Temple's bound for H₆⁵⁺ as a piece of the body-centred cubic lattice

Nuclei 1–6, each of charge 1, are fixed at (0,0,0), (0,0,2), (0,0,4), (1,1,1), (1,1,3) and (1,1,5), in units of 1.5/√3. An electron in ℝ³, at distances r₁, …, r₆ from them, has H = −½Δ − 1/r₁ − … − 1/r₆ in atomic units. We enclose its ground energy E from a trial function's mean ⟨H⟩ and variance σ².

Bounds are rounded outwards (lower ones down, upper ones up), and gaps come from the printed numbers. Each basis's ⟨H⟩ and Eckart's numerator are rounded up, and ρ and Eckart's denominator down.

The point group C₂h makes the sites within {1,6}, {2,5} and {3,4} equivalent. The distances, which the sums use unrounded, are
site | to 1 | to 2 | to 3 | to 4 | to 5 | to 6 | others' charge/distance, summed | ⟨H⟩ in its 1s orbital
1 | 0 | 1.73 | 3.46 | 1.5 | 2.87 | 4.5 | 2.10 | −2.46
2 | 1.73 | 0 | 1.73 | 1.5 | 1.5 | 2.87 | 2.84 | −3.07
3 | 3.46 | 1.73 | 0 | 2.87 | 1.5 | 1.5 | 2.55 | −2.83

The ground state has no node, so the group leaves it unchanged, and all trial functions below are invariant too. If ρ is at most the next level of that symmetry, then ⟨(H−E)(H−ρ)⟩ ≥ 0, so E ≥ ⟨H⟩ − σ²/(ρ − ⟨H⟩) once ⟨H⟩ < ρ. Birman–Schwinger with N Sturmian shells on each of the 6 sites and a bounded tail certifies these floors under the first three such levels:
N | lowest | second | third | time
2 | −4.13 | −3.60 | −3.41 | 20 ms
4 | −3.58 | −2.53 | −2.18 | 20 ms
6 | −3.54 | −2.36 | −2.00 | 40 ms
8 | −3.53 | −2.33 | −1.97 | 0.1 s
12 | −3.53 | −2.32 | −1.95 | 1.3 s
13 | −3.521 | −2.317 | −1.949 | 3.0 s
So take ρ = −2.32.

As a first trial function u, add up
e^(−0.8rᵢ²) + 2e^(−5rᵢ²) for i = 1,6;
10e^(−0.8rᵢ²) + 5e^(−5rᵢ²) for i = 2,5;
5e^(−0.8rᵢ²) + 3e^(−5rᵢ²) for i = 3,4.
With T = −½Δ and V = T − H, normalized u has ⟨T⟩ = 0.90, ⟨V⟩ = 4.38, ‖Tu‖² = 2.208, 2⟨Tu,Vu⟩ = 10.541 and ⟨V²⟩ = 21.063. So ⟨H⟩ is in [−3.49, −3.48] and σ² = ‖Hu‖² − ⟨H⟩² ≈ 2.208 − 10.541 + 21.063 − 12.124, from unrounded integrals, is at most 0.606, which gives E ≥ −3.49 − 0.606/1.16 ≥ −4.02.

Now give each site Gaussians with exponents 0.04×2.5ʲ, j = 0–31 for s, 1–10 for p, 1–6 for d and 2–4 for f, and keep their combinations of that symmetry; the interval integrals take 8.3 s. Temple uses the Ritz vector, and Lehmann's bound is Temple's maximized over the basis, which grows in j or in angular momentum, whichever gives the smaller σ². The split is the percentage of σ² within 0.1 of a site, from 0.1 to 1, and beyond 1 (uncertified).
basis | size | ⟨H⟩ | σ² ≤ | split | Temple | Lehmann | its gap/(−E)
s, j≤3 | 12 | −3.434 | 0.828 | 38/52/10 | −4.18 | −4.10 | 19%
s, j≤6 | 21 | −3.490 | 0.451 | 69/26/5 | −3.88 | −3.83 | 9.7%
s, j≤10 | 33 | −3.491 | 0.166 | 39/47/14 | −3.64 | −3.62 | 3.7%
sp, j≤10 | 93 | −3.5186 | 0.0711 | 91/8/1 | −3.578 | −3.576 | 1.6%
sp, j≤15 | 108 | −3.51868 | 0.0140 | 56/37/7 | −3.5304 | −3.5282 | 0.27%
spd, j≤15 | 162 | −3.51917 | 0.00727 | 96/3/1 | −3.5253 | −3.5250 | 0.17%
spd, j≤20 | 177 | −3.519170 | 0.00102 | 73/21/6 | −3.52003 | −3.51991 | 0.021%
spd, j≤25 | 192 | −3.519170 | 0.000422 | 35/50/15 | −3.51953 | −3.51940 | 0.0065%
spdf, j≤25 | 228 | −3.5191797 | 0.000140 | 60/28/12 | −3.519297 | −3.519276 | 0.0027%
spdf, j≤31 | 246 | −3.5191797 | 7.30×10⁻⁵ | 24/53/23 | −3.519241 | −3.519221 | 0.0012%
In the last row Temple's bound is 7.30×10⁻⁵/1.20 ≈ 6.1×10⁻⁵ under ⟨H⟩, and beats the Sturmian floor −3.521.

Raising the top exponent from 37253 to 3.6×10⁶ divides σ² by 7.1 and lifts Temple's bound by 0.0053, while the unrounded ⟨H⟩ moves by 8×10⁻⁹. A missing cusp costs variance in proportion to (charge × ψ)² at the site. The best ψ has |ψ| = 0.13 at {1,6}, |ψ| = 0.51 at {2,5} and |ψ| = 0.31 at {3,4}, which, counting every site, predicts shares of 4%, 70% and 26% (rounded to total 100%); within 0.1 of the sites, the row spd, j≤15 has 5%, 69% and 26%.

Leaving out some of the 246 functions moves the two unrounded bounds as follows:
left out | ⟨H⟩ rises by | Lehmann falls by
j>10 | 6.4×10⁻⁶ | 0.053
exponents up to 0.1 | 5.9×10⁻⁷ | 1.4×10⁻⁶
p | 0.00058 | 0.0063
d | 0.00036 | 0.0027
f | 9.6×10⁻⁶ | 0.00012
those on {1,6} | 0.0022 | 0.0015
those on {2,5} | 0.035 | 0.029
those on {3,4} | 0.013 | 0.028

The second level's floor from N = 2, −3.60, is under E itself and can't serve as ρ. With ρ = −2.53 from N = 4, Temple's last gap would be 7.4×10⁻⁵ in place of 6.1×10⁻⁵. Ignoring symmetry, ρ couldn't exceed the first excited level, about −2.933 (uncertified), which would widen the gap at least 2.0-fold. Lehmann's method with two levels under ρ = −1.95 gives E ≥ −3.519212. Its floor for the second level of this symmetry, with the second Ritz value, puts that level in [−2.31306, −2.31295], which is [1.20611, 1.20627] above E. By Eckart's inequality, at most (⟨H⟩ − E)/(ρ − E) ≤ 3.3×10⁻⁵/1.19 ≤ 2.8×10⁻⁵ of the last Ritz vector's squared norm lies outside the true state. Altogether −3.519212 ≤ E ≤ −3.5191797.